Ground state of a quantum graph with two independent loops and seven Dirichlet ends

The wires are DE, EH, FI, HJ, IL, JM, CO, FO, MO of length 1; AC, AG, CD, DG, HM, BO, BO of length 2; AB, EF, IK, GO, JO of length 3. On each, the Hamiltonian is −d²/dx². At an end marked O, ψ = 0. At the vertices A to M, ψ is continuous and its outgoing slopes add up to zero. Bound the lowest level λ₁.

Bounds are rounded outwards (lower ones down, upper ones up), and the tabulated energies are rounded up. Gaps come from the printed bounds.

The total length is 38, and cutting FI, IK or IL would isolate a part from O, so rearrangement onto an interval with one free end gives λ₁ ≥ π²/5776 ≥ 0.00170.

The torsion function w solves −w″ = 1. Its vertex values, named after the vertices, obey Σ(own − neighbour's)/ℓ = Σℓ/2, summed over a vertex's wires, of lengths ℓ:

8A − 2B − 3C − 3G = 21
−2A + 8B = 21
−A + 4C − D = 5
−C + 4D − 2E − G = 5
−6D + 14E − 2F − 6H = 15
−2E + 14F − 6I = 15
−3A − 3D + 8G = 21
−2E + 5H − 2J − M = 4
−6F + 14I − 2K − 6L = 15
−6H + 14J − 6M = 15
−2I + 2K = 9
−2I + 2L = 1
−H − 2J + 5M = 4

So (A, B, C, D, E, F, G, H, I, J, K, L, M) = (3851, 1934, 2445, 4079, 4038, 2952, 3945, 3434, 4617, 2763, 6282, 4802, 2088)/370.

wire | ℓ | w, with x from the first end | maximum | ∫w | ∫w²
AB | 3 | 3851/370 − 42x/185 − x²/2 | 10.41 at A | 951/37 | 227.258
AC | 2 | 3851/370 − 9x/10 − x²/2 | 10.41 at A | 17.683 | 158.793
AG | 2 | 3851/370 + 417x/370 − x²/2 | 11.04 at x = 417/370 | 21.737 | 236.302
CD | 2 | 489/74 + 1187x/370 − x²/2 | 11.02 at D | 18.299 | 170.723
DE | 1 | 4079/370 + 72x/185 − x²/2 | 11.10 at x = 72/185 | 11.052 | 122.155
DG | 2 | 4079/370 + 303x/370 − x²/2 | 11.36 at x = 303/370 | 22.353 | 249.898
EF | 3 | 2019/185 + 193x/370 − x²/2 | 11.05 at x = 193/370 | 30.588 | 314.363
EH | 1 | 2019/185 − 419x/370 − x²/2 | 10.91 at E | 10.181 | 103.869
FI | 1 | 1476/185 + 5x − x²/2 | 12.48 at I | 10.312 | 108.020
HJ | 1 | 1717/185 − 243x/185 − x²/2 | 9.281 at H | 8.458 | 71.807
HM | 2 | 1717/185 − 303x/370 − x²/2 | 9.281 at H | 15.591 | 123.790
IK | 3 | 4617/370 + 3x − x²/2 | 16.98 at K | 46.435 | 724.141
IL | 1 | 4617/370 + x − x²/2 | 12.98 at L | 12.812 | 164.162
JM | 1 | 2763/370 − 49x/37 − x²/2 | 7.468 at J | 6.639 | 44.352
BO | 2 | 967/185 − 597x/370 − x²/2 | 5.227 at B | 5.894 | 21.966
BO | 2 | 967/185 − 597x/370 − x²/2 | 5.227 at B | 5.894 | 21.966
CO | 1 | 489/74 − 226x/37 − x²/2 | 6.608 at C | 3.387 | 15.115
FO | 1 | 1476/185 − 2767x/370 − x²/2 | 7.978 at F | 4.073 | 21.891
GO | 3 | 789/74 − 76x/37 − x²/2 | 10.66 at G | 675/37 | 139.697
JO | 3 | 2763/370 − 183x/185 − x²/2 | 7.468 at J | 13.451 | 74.592
MO | 1 | 1044/185 − 1903x/370 − x²/2 | 5.643 at M | 2.905 | 11.094

For a positive function, the least value of −w″/w is a lower bound (Barta), so λ₁ ≥ 1/max w ≥ 0.05889. As a trial state, w gives λ₁ ≤ ∫w/∫w² ≈ 311.69/3126.0, at most 0.09971.

Grounding one more vertex (ψ = 0 there) gives a lowest level of at most λ₂. The new torsion function peaks at 16.52 for A, 16.90 for B, 16.47 for C, 15.30 for D, 57/4 for E, 10.40 for F, 16.26 for G, 15.54 for H, 10.59 for I, 16.20 for J, 10.93 for K, 10.80 for L and 16.42 for M. With F grounded it has A = 99079/10010, B = 25523/5005, C = 61041/10010, D = 19007/2002, E = 8499/1001, G = 99069/10010, H = 7825/1001, I = 9/2, J = 13131/2002, K = 9, L = 5, M = 384/77 and peaks on AG, so Barta gives λ₂ ≥ 0.0961.

With more digits, the energy of w is 311.688/3125.95 ≈ 0.09971, and its variance is 38/3125.95 − 0.09971² ≈ 0.0022142. Temple's inequality needs λ₂ above that energy, so 0.0961 is of no use with w. Each further step solves −v″ = w and replaces w by v. The table gives its energy and variance, and Temple's bound both with λ₂ ≥ 0.0961 and with λ₂ ≥ 0.127, which an exact count of levels proves.

step | upper | variance | lower, with 0.0961 | with 0.127 | smaller gap/upper | time so far
1 | 0.09971 | 0.0022142 | no bound | 0.01857 | 81% | <1 ms
2 | 0.0921475 | 0.00025925 | 0.02655 | 0.08470 | 8.1% | 4 ms
3 | 0.088738 | 0.00012639 | 0.07157 | 0.08543 | 3.7% | 8 ms
4 | 0.087023 | 6.14×10⁻⁵ | 0.08025 | 0.08548 | 1.8% | 10 ms

With the bound on λ₂ at 1.46 times the last energy, this converges slowly. On a wire of length ℓ, a solution of energy k² is fixed by its end values, which allows an exact count. The number of levels below k² is Σ⌊kℓ/π⌋ plus the number of negative Gaussian pivots of the vertex matrix with diagonal Σ cot kℓ and off-diagonals −1/sin kℓ.

Here every kℓ is below π, so only the pivots count.

k | pivots, A to M | count
0.2924 | 3.85, 3.41, 5.38, 5.73, 5.38, 7.16, 1.60, 5.34, 5.74, 5.21, 0.536, 0.053, 0.0077 | 0
0.2925 | 3.85, 3.41, 5.38, 5.73, 5.37, 7.16, 1.60, 5.34, 5.73, 5.20, 0.535, 0.052, −0.10 | 1

The count alone gives 0.085497 ≤ λ₁ ≤ 0.085557.